Is there a gap in a qutrit chain with the moves 02 ↔ 20, 10 ↔ 11 and 21 ↔ 22?

Each site of an infinite chain has the states |0⟩, |1⟩, |2⟩, and H = Σhᵢ, where hᵢ acts on 2 consecutive sites as P₁ + P₂ + P₃, with orthogonal projectors on
P₁: |02⟩ − |20⟩
P₂: 3|10⟩ − 2|11⟩
P₃: 2|21⟩ − |22⟩
Bound Δ, the infimum of the positive spectrum over all finite defects and domain walls between zero-energy states.

Lower bounds on the levels εₘ are rounded down.

Up to period 3, the repeating pattern on which no term acts is 0.

On 3 sites, h₁+h₂ splits the strings on which it acts into connected classes:
002 020 200: [[1,−1,0], [−1,2,−1], [0,−1,1]]/2, eigenvalues 0, 1/2, 3/2
010 011 (and 1 more with this spectrum): [[9,−6], [−6,4]]/13, eigenvalues 0, 1
the 10 strings connected to 021: eigenvalues 0, 0.0236, 0.248, 0.521, 0.681, …
100 101 110 111: [[9,0,−6,0], [0,9,0,−6], [−6,0,13,−6], [0,−6,−6,8]]/13, characteristic polynomial x(x − 1)(13x² − 26x + 9), eigenvalues 0, (13 − 2√13)/13, 1, (13 + 2√13)/13
102 112 120: [[31,−12,−13], [−12,8,0], [−13,0,13]]/26, characteristic polynomial x(26x² − 52x + 17), eigenvalues 0, (26 − 3√26)/26, (26 + 3√26)/26

Lower bounds. Let εₘ be the least nonzero level of m consecutive terms with open ends. Terms more than 1 apart commute, so their products are ≥ 0, and ‖h‖ ≤ 1. Squaring the block and adding its translates, as Knabe did, then gives Δ ≥ (mεₘ − 1)/(m − 1), which no length below makes positive. A semidefinite program also looks for a γ for which H² − γH splits into positive m-term pieces and positive distant products, so Δ ≥ γ.
m | largest matrix | εₘ ≥ | in the class of | unknowns in the program | γ | seconds
2 | 10 | 0.0236 | 021 | 3 | fails (≈ −0.67) | 0.02
3 | 36 | 0.0142 | 1021 | 59 | fails (≈ −0.10) | 0.06
4 | 116 | 0.0102 | 10021 | – | not run | 0.03
5 | 358 | 0.00850 | 100021 | – | not run | 0.1

Upper bounds. H maps a finite defect in such patterns only to other shapes and positions of it, and any positive level among these is at least Δ (z is the Bloch phase per step, tried at ±1). A search of hundreds of defects for low levels gave this example:
- …000 2 000… only hops, in steps of 1. On it 2H = 2 − z − z⁻¹. Its rank is 0 at z = 1 but 1 at z = −1. So a band rises continuously from zero, as about 0.50 times the squared change in wave number.

Hence Δ = 0, and no block of any length could give a positive bound.